A Landau-level droplet of five spin-polarized fermions at L = 26 with Gaussian repulsion: bounds from smaller clusters

Five spin-polarized fermions in the plane are restricted to one Landau level, with orbitals of angular momentum 0, 1, 2, … and total angular momentum L = 26, which leaves 101 states. A pair of relative angular momentum m (odd) has the energy V_m = (3/4)^m, as for a Gaussian potential in the lowest level. Bound the least interaction energy E.

Bounds are rounded outwards (lower ones down, upper ones up), the certificate's constant down, and the first term of each S(x) up. Gaps come from the printed numbers.

The energy is Σ V_m n_m, where n_m ≥ 0 is the mean number of pairs with that m, so conditions on the n_m bound it from below. The m of the 10 pairs sum to 5/2 times the part of L that isn't in the centre of mass, so Σ m n_m ≤ 5·26/2 = 65, a mean m ≤ 13/2. The optimum, on the convex hull of V_m, is n₅ = 2.5 and n₇ = 7.5, with V₅ = 243/1024 and V₇ ≈ 0.1335, so E ≥ 2.5·(243/1024) + 7.5·0.1335 → 1.59.

The guiding-centre structure factor at wave number √x is a mean square. Averaged over directions, that says S(x) = 2.5 exp(x/2) + Σ n_m L_m(x) ≥ 0, with Laguerre's L_m. With the first term rounded up, that optimum has S(0.5) ≈ 3.22 + 2.5·(−0.446) + 7.5·(−0.518) ≈ −1.8. Imposing it at 19 points up to x = 5 gives 2.20, at n₃ ≈ 2.64, n₅ ≈ 3.98 and n₁₁ ≈ 3.38 (rounded afterwards). The rounded certificate is V_m ≥ 0.5925 − 0.0401 m + 0.348 L_m(0.5) for m = 1, 3, …, 25, so E ≥ 10·0.5925 − 0.0401·65 − 0.348·3.22 ≥ 2.19. The unrounded certificate, which isn't printed, proves the stronger 2.20.

Clusters give another bound. Let e_k(M) be the least energy of k particles with angular momentum M. Any k of the five have the same energy per pair as the whole, and a mean internal M ≤ 26(k − 1)/4, so the lower convex hull of e_k over all M ≤ 26 bounds that energy. Only M near the mean are listed, but the hull also takes in the others, bounded by diagonalization or by the hull for k − 1.
k = 3, mean M ≤ 13: for M = 8 to 18, e₃ ≥ 1.178, 0.9, 0.9, 0.8222, 0.6023, 0.6023, 0.578, 0.4027, 0.4027, 0.4027, 0.2693. The hull rests on M = 12 and 15, so E ≥ (10/3)·[(2/3)·0.6023 + (1/3)·0.4027] ≥ 1.78.
k = 4, mean M ≤ 39/2: for M = 15 to 24, e₄ ≥ 1.9264, 1.7992, 1.6661, 1.4251, 1.4251, 1.3632, 1.2628, 1.0632, 1.0632, 1.028. The hull rests on M = 18 and 22, so E ≥ (10/6)·[(5/8)·1.4251 + (3/8)·1.0632] ≥ 2.14.

From above, the best single configuration, in the orbitals 0, 5, 6, 7, 8, has n₁, n₃, …, n₁₅ ≈ 1.22, 2.93, 1.76, 0.83, 0.78, 1.06, 1.02, 0.39 and, from all its unrounded n_m, E ≤ 2.82. Diagonalization gives 0.71, 2.68, 2.24, 1.40, 0.91, 0.76, 0.67, 0.44 and E ≤ 2.51.
bound | largest matrix | E ≥ | gap/2.51 | time
pairs | 1 | 1.59 | 37% | –
pairs and S(x) | 1 | 2.20 | 12% | 3 ms
k = 3 | 27 | 1.78 | 29% | 10 ms
k = 4 | 108 | 2.14 | 15% | 20 ms

For L = 23 to 28, the best of these methods, rerun at each L, put E in [2.55, 2.87], [2.41, 2.76], [2.30, 2.54], [2.20, 2.51], [2.10, 2.42], [2.00, 2.31].